Slowest relaxation of a stirred mixture of 3 species

N particles react by
2A ⇌ B + C, k = 2 forward, 1 back
A + B ⇌ 2B, k = 2 forward, 1 back
A + C ⇌ B + C, k = 4 forward, 2 back
2B ⇌ B + C, k = 1 forward, 2 back
B + C ⇌ 2C, k = 1 forward, 2 back
at rates k·nn′/N, or k·n(n − 1)/N for like reactants. Bound the master equation's least nonzero decay rate Δ, over all compositions, as N → ∞.

All bounds are rounded outwards (lower ones down, upper ones up). The percentage width comes from the printed bounds.

Write dp/dt = −Hp/N. Detailed balance holds at A:B:C = 1:2:1, so H is similar to a sum of positive terms hᵢⱼ, one for each pair of particles. Two particles: H = [[4,0,0,0,−1,0], [0,2,0,−2,0,0], [0,0,4,0,−2,0], [0,−2,0,4,−2,0], [−4,0,−4,−2,6,−4], [0,0,0,0,−1,4]] on AA,AB,AC,BB,BC,CC. So a pair term has norm at most 9.628.

Upper bounds. The fractions obey a′ = −4a² − 2ab − 4ac + b² + 4bc, b′ = 2a² + 2ab + 4ac − 2b² − 2bc + 2c², c′ = 2a² + b² − 2bc − 2c². Near an equilibrium, linear observables are eigenfunctions up to an error of order 1/√N, so each nonzero eigenvalue x of the linearized dynamics is at least Δ. Its matrix is minus the Jacobian. For example, by composition A:B:C,
1:2:1 has [[8,−3,−2], [−6,4,−2], [−2,−1,4]]/2, x(x² − 8x + 14) = 0, so Δ ≤ 4 − √2 ≤ 2.5858.

Lower bounds. H² sums products of pair terms that coincide (≥ 0), share one particle (T) or are disjoint (R ≥ 0). If T + tR ≥ κH for n particles and some fixed t, averaging over the n-subsets of N particles gives T + tR(n − 3)/(N − 3) ≥ κH(N − 2)/(n − 2). For large N the left side is at most H², so Δ ≥ κ/(n − 2). For n = 3, κ is the least generalized eigenvalue away from the zero mode. On the class of connected states on which H acts:
AAA,AAB,AAC,ABB,ABC,ACC,BBB,BBC,BCC,CCC: H = [[12,0,0,0,−1,0,0,0,0,0], [0,8,0,−2,0,0,0,−2,0,0], [0,0,12,0,−2,0,0,0,−2,0], [0,−4,0,8,−2,0,−6,0,0,0], [−12,0,−8,−2,12,−4,0,−6,0,0], [0,0,0,0,−1,12,0,0,−4,0], [0,0,0,−4,0,0,12,−4,0,0], [0,−4,0,0,−6,0,−6,16,−8,0], [0,0,−4,0,0,−8,0,−4,16,−12], [0,0,0,0,0,0,0,0,−2,12]], T = [[96,0,0,0,−14,0,0,6,0,0], [0,44,0,−20,8,0,18,−28,12,0], [0,0,100,0,−28,8,0,18,−36,12], [0,−40,0,60,−20,0,−84,36,0,0], [−168,16,−112,−20,128,−56,36,−116,64,0], [0,0,8,0,−14,112,0,18,−72,24], [0,24,0,−56,24,0,120,−72,24,0], [72,−56,72,36,−116,72,−108,220,−176,72], [0,12,−72,0,32,−144,18,−88,220,−216], [0,0,4,0,0,8,0,6,−36,108]], κ = 1.279
So Δ ≥ 1.27.

Lower bounds on Δ as n grows. Knabe's version uses only the n-particle gap ε and the pair term's norm, and the other columns are κ/(n − 2):
n | largest matrix | gap ε of H ≥ | Knabe (ε − 9.628)/(n − 2) | t = 0 | t = 1 | t = 100 | seconds
3 | 10 | 4.431 | none | 1.27 | 1.27 | 1.27 | 0.02
4 | 15 | 7.167 | none | 1.61 | 1.86 | 2.560 | 0.02
5 | 21 | 9.805 | 0.059 | 1.79 | 2.09 | 2.573 | 0.02
7 | 36 | 15.02 | 1.0784 | 2.00 | 2.28 | 2.5796 | 0.03
10 | 66 | 22.8 | 1.6465 | 2.16 | 2.39 | 2.5823 | 0.03
15 | 136 | 35.74 | 2.00 | 2.29 | 2.46 | 2.5837 | 0.09
25 | 351 | 61.61 | 2.26 | 2.40 | 2.517 | 2.5846 | 0.7

So 2.5846 ≤ Δ ≤ 2.5858, a width of 0.046% of the upper bound. A worst state (uncertified) at n = 25, t = 100 has mean composition 24:49:27%, against 25:50:25% for the best equilibrium above.